A correlation in the three-state Potts model with couplings of both signs on the hyperoctagon lattice with two types of bond

The infinite hyperoctagon lattice has sites A, B, C and D in each cell (x,y,z). With a bare letter meaning cell 0, the bonds of type 1 are the translates of A–C(1,0,0), A–D(0,0,−1), B–C and B–D; those of type 2 are the translates of A–B and C–D(0,1,0). Each site has one of the colours a, b, c, and δᵢⱼ is 1 for equal colours and 0 otherwise. The Boltzmann weight has a factor (5/2)^δᵢⱼ for each bond of type 1 and (1/2)^δᵢⱼ for each bond of type 2. Bound ⟨δᵢⱼ⟩ on sites C and D(0,1,0), averaged over the lattice's symmetries, in any periodic Gibbs state.

Bounds are rounded outwards (lower ones down, upper ones up), and the gaps between them come from the printed numbers.

Averaging over lattice symmetries and permuting the colours keeps a state Gibbs. In a Gibbs state any finite set of free sites has Boltzmann probabilities given its boundary (the Dobrushin–Lanford–Ruelle equations), but the boundary's distribution is unknown. So any quantity's average lies between its least and greatest conditional mean, and terms that average to zero by symmetry may be added to it first. The tables give these conditional means, with one boundary state for each distinct row of means, and in each ⟨X⟩ is the wanted average.

Let site 0 = A be free, with the boundary 1 = C(1,0,0), 2 = D(0,0,−1), 3 = B. Take X = δ₀₃.
boundary | odds a:b:c | X
aaa | 25:8:8 | 25/41
aab | 25:2:4 | 2/31
aba | 5:10:4 | 5/19
abc | 5:5:1 | 1/11
X is least at aab, so ⟨X⟩ ≥ 2/31. X is greatest at aaa, so ⟨X⟩ ≤ 25/41.

Let sites 0 = A and 1 = C(1,0,0) be free, with the boundary 2 = D(0,0,−1), 3 = B, 4 = B(1,0,0), 5 = D(1,1,0). Take X = (δ₀₃ + δ₁₅)/2, Y = (δ₀₅ + δ₁₃)/2 and V = (δ₂₃ + δ₄₅)/2. By symmetry ⟨Y⟩ = ⟨V⟩.
boundary | X | Y | V | X + (4/11)(Y − V) | X + (4/21)(Y − V)
aaaa | 205/509 | 205/509 | 1 | 0.186 | 0.289
aaab | 193/638 | 281/638 | 1/2 | 0.281 | 0.2912
aaba | 68/307 | 68/307 | 1/2 | 0.120 | 0.168
aabb | 95/253 | 82/253 | 1 | 0.130 | 0.247
aabc | 37/155 | 79/310 | 1/2 | 0.150 | 0.192
abab | 19/218 | 19/218 | 0 | 285/2398 | 0.104
abac | 22/215 | 38/215 | 0 | 0.167 | 0.136
abba | 31/170 | 19/34 | 0 | 0.386 | 0.289
abbc | 53/358 | 133/358 | 0 | 0.283 | 0.219
abcb | 19/191 | 19/191 | 0 | 0.136 | 0.118
X + (4/11)(Y − V) is least at abab, so ⟨X⟩ ≥ 285/2398. X + (4/21)(Y − V) is greatest at aaab, so ⟨X⟩ ≤ 0.2912.

Let sites 0 = A, 1 = B(1,0,0) and 2 = C(1,0,0) be free, with the boundary 3 = D(0,0,−1), 4 = B, 5 = D(1,0,0), 6 = A(1,0,0), 7 = D(1,1,0). Take X = (δ₀₄ + δ₁₆)/2, Y = (δ₀₇ + δ₁₇)/2, V = (δ₃₄ + δ₅₆)/2 and W = δ₂₇. By symmetry ⟨Y⟩ = ⟨V⟩ and ⟨X⟩ = ⟨W⟩.
boundary | X | Y | V | W | X + (4/7)(Y − V) + (40/27)(X − W) | X + (19/47)(Y − V) + (15/26)(X − W)
aaaaa | 0.3413 | 0.3413 | 1 | 0.2254 | 0.137 | 0.142
aaaab | 0.415 | 0.263 | 1 | 0.188 | 0.330 | 0.248
aaaba | 0.25177 | 0.47185 | 1/2 | 31/107 | 0.179 | 0.218
aaabb | 0.2721 | 0.1756 | 1/2 | 0.1463 | 0.273 | 0.214
aaabc | 0.287 | 0.234 | 1/2 | 0.173 | 0.304 | 0.245
aabaa | 0.212607 | 0.212607 | 1/2 | 41/253 | 0.12327 | 0.126
aabab | 0.265 | 0.432 | 1/2 | 31/116 | 0.223 | 0.236
aabac | 0.2556 | 0.2371 | 1/2 | 22/125 | 0.223 | 0.195
aabba | 0.3703 | 0.3019 | 1 | 41/199 | 0.215 | 0.183
aabbc | 0.404 | 0.264 | 1 | 19/101 | 0.303 | 0.231
aabca | 0.230 | 0.273 | 1/2 | 0.192 | 0.157 | 0.160
aabcb | 0.272 | 0.430 | 1/2 | 0.266 | 0.241 | 0.247
aabcc | 0.24744 | 0.17759 | 1/2 | 0.14789 | 0.211 | 0.175
ababa | 0.1283 | 145/241 | 0 | 0.3625 | 0.125 | 0.236
ababb | 0.0944 | 0.0944 | 0 | 0.1110 | 0.124 | 0.123
ababc | 0.1145 | 155/782 | 0 | 121/782 | 0.168 | 0.171
abaca | 0.13597 | 0.60577 | 0 | 0.36498 | 0.143 | 0.24873
abacb | 0.1089 | 0.1455 | 0 | 0.1316 | 0.158 | 0.155
abbaa | 0.1380 | 0.3389 | 0 | 0.2154 | 0.217 | 0.230
abbac | 43/284 | 31/142 | 0 | 121/710 | 0.248 | 0.229
abbca | 0.14614 | 0.40579 | 0 | 0.25297 | 0.220 | 0.2486
abbcb | 0.1257 | 0.3324 | 0 | 0.2112 | 0.189 | 0.211
abbcc | 0.126 | 0.156 | 0 | 0.141 | 0.193 | 0.180
abcba | 0.126 | 0.395 | 0 | 0.246 | 0.174 | 0.216
abcbb | 0.0994 | 0.0994 | 0 | 0.1169 | 0.130 | 0.129
X + (4/7)(Y − V) + (40/27)(X − W) is least at aabaa, so ⟨X⟩ ≥ 0.1232. X + (19/47)(Y − V) + (15/26)(X − W) is greatest at abaca, so ⟨X⟩ ≤ 0.2488.

Using every such identity gives a linear program for the boundary states' probabilities. Each row below adds one set of free sites, which replaces any that it contains. Gaps are relative to |⟨δᵢⱼ⟩ − 1/3|, the distance from random states, which is 0.133 at the Monte Carlo estimate ⟨δᵢⱼ⟩ ≈ 0.200.
region added | unknowns | ⟨δᵢⱼ⟩ ≥ | ⟨δᵢⱼ⟩ ≤ | gap | time
each single site | 4 | 0.064 | 0.610 | 411% | <0.01 s
A, B | 8 | 0.110 | 0.432 | 242% | <0.01 s
A, C(1,0,0) | 18 | 0.131 | 0.291 | 120% | 0.01 s
A, B, C | 41 | 0.159 | 0.252 | 70% | 0.03 s
A, B(1,0,0), C(1,0,0) | 66 | 0.161 | 0.237 | 57% | 0.05 s
A, B, C, D(0,1,0) | 95 | 0.169 | 0.230 | 46% | 0.1 s
A, B, A(1,0,0), B(1,0,0), C(1,0,0) | 266 | 0.177 | 0.220 | 32% | 1 s

In row 6, the range is [0.128, 0.335] from one region and its own symmetries alone, the same with identities between single sites and [0.169, 0.231] with those between pairs. The largest shifts, in total variation, that each neighbour alone can cause in a site's distribution sum to as much as 2×120/341 + 5/19 ≈ 0.967, so Dobrushin's criterion proves the Gibbs state unique. With the weight (5/2)^(δᵢⱼ) changed to w^(δᵢⱼ), row 6 gives [0.199, 0.202] at w = 4/3, [0.194, 0.206] at w = 5/3, [0.114, 0.295] at w = 4 and [0.065, 0.386] at w = 6.